Certified bond orders and charges of a C₁₀H₁₀ hydrocarbon with one pentagon in the Pariser–Parr–Pople model

The molecule is C₁₀H₁₀, with the SMILES C=CC=C1C(=C)C=CC1=C. Its 10 carbons, numbered in that order, have one π orbital each, and the 10 bonds are 1–2–3–4–5–6, 7–8–9–10, 4–9 and 5–7. The Hamiltonian is H = −Σ tᵢⱼhᵢⱼ + U Σ nᵢ↑nᵢ↓ + Σ Vᵢⱼ(nᵢ − 1)(nⱼ − 1), where hᵢⱼ = Σσ (c†ᵢσ cⱼσ + h.c.) hops along a bond. The hopping tᵢⱼ is 2.2 eV on 2–3, 4–5, 4–9, 5–7 and 8–9, and 2.6 eV on the other bonds, with U = 11.13 eV. The geometry is idealized as flat, with bonds of 1.4 Å, regular rings, radial bonds from the rings and 120° angles in the chains; 1–2–3–4 and 2–3–4–9 are trans. The last sum has each pair of atoms once. At r Å apart, Vᵢⱼ is the Mataga–Nishimoto form U/(1 + Ur/14.4) rounded to 0.01 eV, which at the shortest distances gives 5.35 eV at 1.40 Å, 4.05 eV at 2.265 Å and 3.87 eV at 2.425 Å.

Consider the lowest state of this finite lattice model with 10 π electrons and total spin S = Sᶻ = 0, or the equal mixture if there are several. We bound its expectation values of 12 local operators X, such as h₁₂, n₈, n₁₀↑n₁₀↓ and S₁·S₂. A bond's order is ⟨hᵢⱼ⟩/2.

Bounds are rounded outwards (lower ones down, upper ones up, after a tiny safety margin that can shift even round values). Ratios and percentages come from the printed numbers.

The Hückel levels are −5.445, −3.649, −3.062, −2.115, −0.947, 1.209, 1.323, 3.328, 4.340 and 5.017 eV, so 10 free electrons close a shell below a gap of 2.156 eV. Atom by atom, the frontier orbitals are (0.38, 0.14, −0.39, −0.26, 0.17, 0.48, −0.23, −0.23, 0.17, 0.48) at −0.947 eV and (0.50, −0.23, −0.46, 0.41, 0.16, −0.35, −0.09, −0.09, 0.16, −0.35) at 1.209 eV. A Lanczos vector of spin 0 over 63,504 determinants shows that the lowest singlet has ⟨H⟩ ≤ −18.5805 eV, against −15.7943 eV for the best determinant found, a correlation energy of 2.7862 eV. So that singlet's ⟨X⟩ lies between the least and greatest values over all moments that obey its ceiling on ⟨H⟩, make ⟨A†B⟩ a positive semidefinite matrix, and have ⟨A†Z⟩ = 0 for Z = Σnᵢ − 10 and the total Sᶻ and S⁺. They are also invariant under spin rotations. A and B run over 1, cᵢσ, nᵢ, nᵢ↑nᵢ↓, cᵢ↑cᵢ↓ and the spins Sᵢ and the families below, together with adjoints, spin-rotated images and i ↔ j.

level | added | moments | ⟨H⟩ ≥ | room under the ceiling | room/correlation energy | seconds for all X
1 | nᵢ↓cᵢ↑ on the 10 atoms | 470 | −21.0672 | 2.4867 | 89% | 6.3
2 | c†ᵢσ cⱼσ′ and cᵢσ cⱼσ′ on the 10 bonds | 1021 | −19.8666 | 1.2861 | 46% | 37
3 | Sᶻᵢcⱼ↑ + S⁻ᵢcⱼ↓ on the 10 bonds | 1469 | −19.1877 | 0.6072 | 22% | 77
4 | stationarity conditions, ⟨[H, A†B]⟩ = 0, true of any eigenstate, for A and B of the form cᵢ↑ or nᵢ↓cᵢ↑ | 1639 | −19.1876 | 0.6071 | 22% | 120

Each end of each interval on ⟨X⟩ has its own verified certificate.

X | free electrons | level 1 | level 2 | level 3 | level 4 | trial state
h₁₂ | 1.798 | [0.01, 2.01] | [0.50, 2.00] | [0.921, 1.943] | [0.921, 1.943] | 1.637
h₂₃ | 0.860 | [−0.51, 1.90] | [−0.13, 1.68] | [0.119, 1.411] | [0.119, 1.411] | 0.675
h₃₄ | 1.579 | [−0.18, 1.99] | [0.43, 1.90] | [0.784, 1.822] | [0.784, 1.822] | 1.492
h₄₅ | 0.717 | [−0.55, 1.77] | [−0.05, 1.53] | [0.126, 1.277] | [0.127, 1.276] | 0.602
h₄₉ | 0.717 | [−0.55, 1.76] | [−0.05, 1.53] | [0.123, 1.276] | [0.125, 1.275] | 0.600
h₁₂ − h₄₉ | 1.081 | [−1.12, 2.31] | [−0.56, 1.78] | [−0.035, 1.611] | [−0.034, 1.610] | 1.037
n₈ | 1.017 | [0.36, 1.65] | [0.57, 1.44] | [0.706, 1.308] | [0.856, 1.155] | 1.006
n₁₀ | 0.973 | [0.33, 1.64] | [0.55, 1.43] | [0.690, 1.294] | [0.836, 1.149] | 0.994
n₄↑n₄↓ | 0.258 | [−0.01, 0.69] | [0.00, 0.50] | [0.027, 0.383] | [0.055, 0.316] | 0.163
n₁₀↑n₁₀↓ | 0.237 | [−0.01, 0.65] | [−0.01, 0.45] | [0.005, 0.344] | [0.026, 0.272] | 0.124
S₁·S₂ | −0.303 | [−0.74, 0.74] | [−0.69, −0.02] | [−0.639, −0.208] | [−0.639, −0.208] | −0.490
S₄·S₉ | −0.048 | [−0.70, 0.70] | [−0.51, 0.24] | [−0.352, 0.113] | [−0.352, 0.113] | −0.069

No level proves that bond 1–2 has a higher order than 4–9, that the interaction lowers ⟨n₁₀↑n₁₀↓⟩ or that the interaction lowers ⟨S₁·S₂⟩, as in the trial state. Subtracting level 4's intervals of h₁₂ and h₄₉ would give [−0.354, 1.818], 1.32 times as wide as bounding the difference itself. Stationarity narrows the intervals by 0% for S₁·S₂ up to 50% for n₈.

A worse trial state raises the ceiling. At level 3 the interval for h₄₉ then grows like this:

ceiling raised by | room | interval | width/√room
0 | 0.6072 | [0.123, 1.276] | 1.5
0.6 | 1.2072 | [−0.146, 1.488] | 1.5
2 | 2.6072 | [−0.587, 1.768] | 1.5
9 | 9.6072 | [−1.696, 2.001] | 1.2

From the first row to the third, the width goes as the room to the power 0.49, near the ½ expected if the least energy at fixed ⟨X⟩ is quadratic in ⟨X⟩.